A wire network of nine cells at flux 3/10 per square

· · · 1 2
3 3 4 1 2
5 5 6 7 ·
5 8 9 9 ·

Equal digits mark the unit squares of one cell, and thin wires follow the cells' outlines. With f = 3/10 flux quanta per square, bound the lowest eigenvalue λ of (−i d/ds − a)², where a is the vector potential along a wire and junctions are Kirchhoff. In a superconductor, λ sets the Little–Parks shift of Tc.

Bounds are rounded outwards (lower ones down, upper ones up). Percentages come from the printed bounds.

From the picture's lower left corner, the junctions are at A(4, 4), B(2, 3), C(3, 3), D(0, 2), E(2, 2), F(3, 2), G(4, 2), H(2, 1), I(3, 1), J(4, 1), K(1, 0), L(2, 0). A ring of length P whose flux is δ from an integer costs at least (2πδ/P)². Share out each wire's kinetic energy among rings:

cells enclosed | wires | P | flux | level | share | share×level ≥
1 | AC AG CF FG | 6 | 3/5 | 4π²/225 | 1/5 | 0.0350
2 | AG AG′ | 6 | 3/5 | 4π²/225 | 2/5 | 0.0701
3 | BD BE DE | 6 | 3/5 | 4π²/225 | 1/10 | 0.0175
4 | BC BE CF EF | 4 | 3/10 | 9π²/400 | 1/10 | 0.0222
7 | FG FI GJ IJ | 4 | 3/10 | 9π²/400 | 1/10 | 0.0222
8 | HK HL KL | 4 | 3/10 | 9π²/400 | 1/10 | 0.0222
9 | HI HL IJ JL | 6 | 3/5 | 4π²/225 | 3/10 | 0.0526
3, 5 | BD BE DK EH HK | 10 | 3/2 | π²/100 | 2/5 | 0.0394
4, 6 | BC BE CF EH FI HI | 6 | 3/5 | 4π²/225 | 1/10 | 0.0175
1, 2, 7 | AC AG′ CF FI GJ IJ | 10 | 3/2 | π²/100 | 3/10 | 0.0296
1, 3, 4 | AC AG BC BD DE EF FG | 12 | 3/2 | π²/144 | 3/10 | 0.0205
4, 5, 6 | BC BE CF DE DK FI HI HK | 12 | 3/2 | π²/144 | 1/10 | 0.0068
5, 6, 8 | DE DK EF FI HI HL KL | 10 | 3/2 | π²/100 | 2/5 | 0.0394
3, 4, 6, 7 | BC BD CF DE EH FG GJ HI IJ | 12 | 3/2 | π²/144 | 1/10 | 0.0068
4, 6, 7, 9 | BC BE CF EH FG GJ HL JL | 10 | 3/2 | π²/100 | 1/10 | 0.0098
6, 7, 8, 9 | EF EH FG GJ HK JL KL | 10 | 3/2 | π²/100 | 1/5 | 0.0197
1, 4, 6, 7, 8, 9 | AC AG BC BE EH GJ HK JL KL | 14 | 12/5 | 4π²/1225 | 1/10 | 0.0032
1, 2, 3, 4, 5, 6, 7, 8, 9 | AC AG′ BC BD DK GJ JL KL | 18 | 9/2 | π²/324 | 1/10 | 0.0030

No wire's shares may exceed 1 in all, and each wire collects share×level from every ring through it. The phase θ is for later.

wire | cells beside it | ℓ | θ = 2πf∫x dy | share used | cost per probability
AC | 1 | 2 | −9π/5 | 1 | 0.0350 + 0.0296 + 0.0205 + 0.0032 + 0.0030 = 0.0913
AG | 1, 2 | 2 | −24π/5 | 1 | 0.0350 + 0.0701 + 0.0205 + 0.0032 = 0.1288
AG′ | 2 | 4 | −6π | 4/5 | 0.0701 + 0.0296 + 0.0030 = 0.1027
BC | 4 | 1 | 0 | 1 | 0.0222 + 0.0175 + 0.0205 + 0.0068 + 0.0068 + 0.0098 + 0.0032 + 0.0030 = 0.0898
BD | 3 | 3 | 0 | 1 | 0.0175 + 0.0394 + 0.0205 + 0.0068 + 0.0030 = 0.0872
BE | 3, 4 | 1 | −6π/5 | 1 | 0.0175 + 0.0222 + 0.0394 + 0.0175 + 0.0068 + 0.0098 + 0.0032 = 0.1164
CF | 1, 4 | 1 | −9π/5 | 1 | 0.0350 + 0.0222 + 0.0175 + 0.0296 + 0.0068 + 0.0068 + 0.0098 = 0.1277
DE | 3, 5 | 2 | 0 | 1 | 0.0175 + 0.0205 + 0.0068 + 0.0394 + 0.0068 = 0.0910
DK | 5 | 3 | 0 | 1 | 0.0394 + 0.0068 + 0.0394 + 0.0030 = 0.0886
EF | 4, 6 | 1 | 0 | 1 | 0.0222 + 0.0205 + 0.0394 + 0.0197 = 0.1018
EH | 5, 6 | 1 | −6π/5 | 1 | 0.0394 + 0.0175 + 0.0068 + 0.0098 + 0.0197 + 0.0032 = 0.0964
FG | 1, 7 | 1 | 0 | 1 | 0.0350 + 0.0222 + 0.0205 + 0.0068 + 0.0098 + 0.0197 = 0.1140
FI | 6, 7 | 1 | −9π/5 | 1 | 0.0222 + 0.0175 + 0.0296 + 0.0068 + 0.0394 = 0.1155
GJ | 7 | 1 | −12π/5 | 1 | 0.0222 + 0.0296 + 0.0068 + 0.0098 + 0.0197 + 0.0032 + 0.0030 = 0.0943
HI | 6, 9 | 1 | 0 | 1 | 0.0526 + 0.0175 + 0.0068 + 0.0394 + 0.0068 = 0.1231
HK | 5, 8 | 2 | −3π/5 | 9/10 | 0.0222 + 0.0394 + 0.0068 + 0.0197 + 0.0032 = 0.0913
HL | 8, 9 | 1 | −6π/5 | 9/10 | 0.0222 + 0.0526 + 0.0394 + 0.0098 = 0.1240
IJ | 7, 9 | 1 | 0 | 4/5 | 0.0222 + 0.0526 + 0.0296 + 0.0068 = 0.1112
JL | 9 | 3 | −12π/5 | 4/5 | 0.0526 + 0.0098 + 0.0197 + 0.0032 + 0.0030 = 0.0883
KL | 8 | 1 | 0 | 9/10 | 0.0222 + 0.0394 + 0.0197 + 0.0032 + 0.0030 = 0.0875

The cheapest wire bounds the whole, so λ ≥ 0.0872, set by BD. From above, London's trial state has constant modulus. If its phase winds (1, 1, 1, 0, 1, 0, 0, 0, 1) times around the cells, its loop currents 2πj obey Kirchhoff's equations, with lengths as resistances and winding − flux as the source:

6j₁ − 2j₂ − j₄ − j₇ = 1 − 3/5
−2j₁ + 6j₂ = 1 − 3/5
6j₃ − j₄ − 2j₅ = 1 − 3/5
−j₁ − j₃ + 4j₄ − j₆ = −3/10
−2j₃ + 8j₅ − j₆ − 2j₈ = 1 − 9/10
−j₄ − j₅ + 4j₆ − j₇ − j₉ = −3/10
−j₁ − j₆ + 4j₇ − j₉ = −3/10
−2j₅ + 4j₈ − j₉ = −3/10
−j₆ − j₇ − j₈ + 6j₉ = 1 − 3/5

Thus j ≈ (0.0721, 0.0907, 0.0530, −0.0706, −0.0057, −0.1076, −0.0779, −0.0719, 0.0238), and Σj×(right side) ≈ 0.1937. Times 4π², over the total length 33, this gives λ ≤ 0.2318. The windings (1, 0, 1, 0, 1, 0, 0, 0, 1) give the next-lowest value, 0.2424.

Solving on each wire gives an exact count. The levels below k² number Σ⌊kℓ/π⌋ plus the negative pivots of the Hermitian matrix with diagonal Σ cot kℓ and off-diagonals −Σexp(iθ)/sin kℓ.

Here every kℓ is below π, so only the pivots count.

k | pivots, A to L | count
0.4098 | 1.80, 4.96, 3.23, 1.33, 5.49, 5.85, 4.32, 6.41, 4.90, 2.38, 2.03, 0.0052 | 0
0.4099 | 1.80, 4.96, 3.23, 1.33, 5.48, 5.85, 4.31, 6.41, 4.90, 2.38, 2.03, −4.0×10⁻⁵ | 1

The count gives 0.167936 ≤ λ ≤ 0.168019. The rings reach 52% of that upper bound, and London's exceeds it by 38%.

The three methods at this and other fields:

flux f | rings' bound, best shares | λ | London's bound | windings
1/12 | 0.0495 | 0.0957 to 0.0958 | 0.111 | (0, 0, 0, 0, 0, 0, 0, 0, 0)
1/6 | 0.0911 | 0.160 to 0.161 | 0.203 | (1, 0, 0, 0, 1, 0, 0, 0, 0)
1/4 | 0.0805 | 0.173 to 0.174 | 0.224 | (1, 0, 1, 0, 1, 0, 0, 0, 1)
3/10 | 0.0918 | 0.167936 to 0.168019 | 0.232 | (1, 1, 1, 0, 1, 0, 0, 0, 1)
1/3 | 0.0578 | 0.171 to 0.172 | 0.239 | (1, 1, 1, 0, 1, 0, 0, 0, 1)
5/12 | 0.0490 | 0.139 to 0.140 | 0.233 | (1, 1, 1, 0, 1, 1, 0, 0, 1)
1/2 | 0.0601 | 0.129 to 0.130 | 0.271 | (1, 1, 1, 0, 1, 1, 0, 1, 1)